Cutting a nine-site piece of the triangular lattice into fragments: lower bounds in the Hubbard model

The sites, with one orbital each, lie on a triangular grid:

 1   2   3   4
   5   6
 7   8   9

The 14 nearest-neighbour bonds are 1–2–3–4, 5–6, 7–8–9, 1–5, 2–5, 2–6, 3–6, 5–7, 5–8, 6–8 and 6–9. The Hamiltonian is H = −t Σ hᵢⱼ + U Σ nᵢ↑nᵢ↓, where hᵢⱼ = Σσ (c†ᵢσ cⱼσ + h.c.) hops along a bond. Here t = 1 and U = 3, so energies are in units of t.

We bound E₀, the lowest energy of this finite lattice model with six electrons, using interacting pieces of at most six sites.

Bounds are rounded outwards (lower ones down, upper ones up, after a tiny safety margin that can shift even round values), unless marked “about”. Gaps and percentages come from the printed numbers.

From above, the best determinant found, which breaks spin symmetry with |n↑ − n↓| up to 0.41, gives −9.656 and a Lanczos vector of spin 0 over 7056 determinants gives E₀ ≤ −10.369, with a hopping energy of −12.0. For a lower bound, put xᵢ = nᵢ − 1 and qᵢ = xᵢ²/2. Since Σxᵢ = −3, the on-site terms equal 3Σqᵢ − 4.5, and any multiple μ(Σxᵢ + 3) can be subtracted. If H is cut into pieces, E₀ is at least the sum of their lowest eigenvalues, each taken over all electron numbers N and spins S (Anderson's bound).

Start with the bonds. Each term is shared equally among those of the 14 pieces that contain it. Here μ = −3.6, which leaves a constant of 6.3. Like pieces share a row.

piece | how many | N, S | energy ≥
−h₁₂ + 1.5q₁ + 0.75q₂ + 1.8x₁ + 0.9x₂ | 3 | 1, 1/2 | −1.822
−h₁₅ + 1.5q₁ + 0.6q₅ + 1.8x₁ + 0.72x₅ | 3 | 1, 1/2 | −1.784
−h₂₃ + 0.75q₂ + q₃ + 0.9x₂ + 1.2x₃ | 1 | 2, 0 | −1.625
−h₂₅ + 0.75q₂ + 0.6q₅ + 0.9x₂ + 0.72x₅ | 4 | 2, 0 | −1.697
−h₃₄ + q₃ + 3q₄ + 1.2x₃ + 3.6x₄ | 1 | 0, 0 | −2.801
−h₃₆ + q₃ + 0.6q₆ + 1.2x₃ + 0.72x₆ | 1 | 2, 0 | −1.678
−h₅₆ + 0.6(q₅ + q₆) + 0.72(x₅ + x₆) | 1 | 2, 0 | −1.723

So E₀ ≥ 6.3 − 3×1.822 − 3×1.784 − 1.625 − 4×1.697 − 2.801 − 1.678 − 1.723 = −19.133. The pieces' ground states disagree: ⟨q₃⟩ is 0.200 in {2, 3} but 0.500 in {3, 4} (the trial state has 0.215). Moving a little of a term to the piece where it contributes the higher energy raises the sum.

The next table tunes the shares, then adds a free-electron piece that spans the whole graph (its minimum is −Σ|one-electron levels|), and then lets overlapping pieces trade terms Sᵢ·Sⱼ, xᵢxⱼ and longer hops that cancel in the sum. Each entry has its own tuned μ. A piece that lies inside a larger one is dropped. A linking piece is a bond that those rings miss, with its neighbours if that makes at most six.

pieces | how many | sites in each | equal | tuned | free piece | trades | gap/hopping energy | seconds
bonds | 14 | 2 | −18.941 | −18.416 | −12.248 | −12.248 | 16% | 1.2
stars (a site and its neighbours) | 5 | 4–6 | −11.926 | −10.953 | −10.949 | −10.766 | 3.3% | 12
connected triples | 26 | 3 | −17.139 | −16.289 | −12.125 | −11.387 | 8.5% | 10
connected sets of four | 41 | 4 | −14.545 | −12.508 | −11.596 | −10.986 | 5.1% | 47
fused triangles (joined in pairs where they share a bond) with linking pieces | 6 | 4 | −13.555 | −12.820 | −11.659 | −11.217 | 7.1% | 1.8

For the stars, the three steps remove 62%, 0.3% and 12% of the equal shares' gap. Without the free piece, the tuned bonds, connected triples and fused triangles with linking pieces do worse than simply dropping U, which gives about −12.69.

Here is a whole certificate on the stars, with the shares from the column “tuned” rounded. Here μ = −1.47, which leaves a constant of −0.09. A piece's slack is its mean in the trial state less its bound.

piece | copies | N, S | energy ≥ | slack
−0.67h₁₂ − 0.17(h₁₅ + h₅₆) − 0.49h₂₃ − 0.26h₂₅ − 0.24h₂₆ − 0.12h₃₆ + 1.39q₁ + 1.85q₂ + 0.23q₃ + 0.14q₅ + 0.16q₆ + 0.65x₁ + 0.95x₂ + 0.16x₃ + 0.04(x₅ + x₆) | 1 | 3, 1/2 | −1.670 | 0.106
−0.33h₁₂ − 0.83h₁₅ − 0.55h₂₅ − 0.3h₂₆ − 0.29(h₅₆ + h₆₈) − 0.77h₅₇ − 0.52h₅₈ − 0.25h₇₈ + 1.61q₁ + 0.67q₂ + 2.59q₅ + 0.13q₆ + 1.37q₇ + 0.45q₈ + 0.82x₁ + 0.39x₂ + 1.33x₅ + 0.13x₆ + 0.7x₇ + 0.27x₈ | 1 | 4, 0 | −3.181 | 0.123
−0.38h₂₃ − 0.08h₂₆ − h₃₄ − 0.36h₃₆ + 0.24q₂ + 2.56q₃ + 3q₄ + 0.17q₆ − 0.01(x₂ + x₆) + 1.17x₃ + 1.47x₄ | 1 | 3, 1/2 | −1.506 | 0.130
−0.13h₂₃ − 0.19h₂₅ − 0.38h₂₆ − 0.52h₃₆ − 0.25h₅₆ − 0.21h₅₈ − 0.41h₆₈ − 0.71h₆₉ − 0.22h₈₉ + 0.24q₂ + 0.21q₃ + 0.05q₅ + 2.19q₆ + 0.43q₈ + 1.35q₉ + 0.14(x₂ + x₃) + 0.05x₅ + 1.16x₆ + 0.18x₈ + 0.65x₉ | 1 | 4, 0 | −2.315 | 0.163
−0.29(h₅₆ + h₆₉) − 0.23h₅₇ − 0.27h₅₈ − 0.3h₆₈ − 0.75h₇₈ − 0.78h₈₉ + 0.22q₅ + 0.35q₆ + 1.63q₇ + 2.12q₈ + 1.65q₉ + 0.05x₅ + 0.15x₆ + 0.77x₇ + 1.02x₈ + 0.82x₉ | 1 | 4, 0 | −2.204 | 0.075

So E₀ ≥ −0.09 − 1.670 − 3.181 − 1.506 − 2.315 − 2.204 = −10.966. The slacks add up to 0.597, which is this certificate's gap, and 27% of that lies in the piece on {2, 3, 5, 6, 8, 9}. The best entry in the table of all the cuts gives −10.766 ≤ E₀ ≤ −10.369.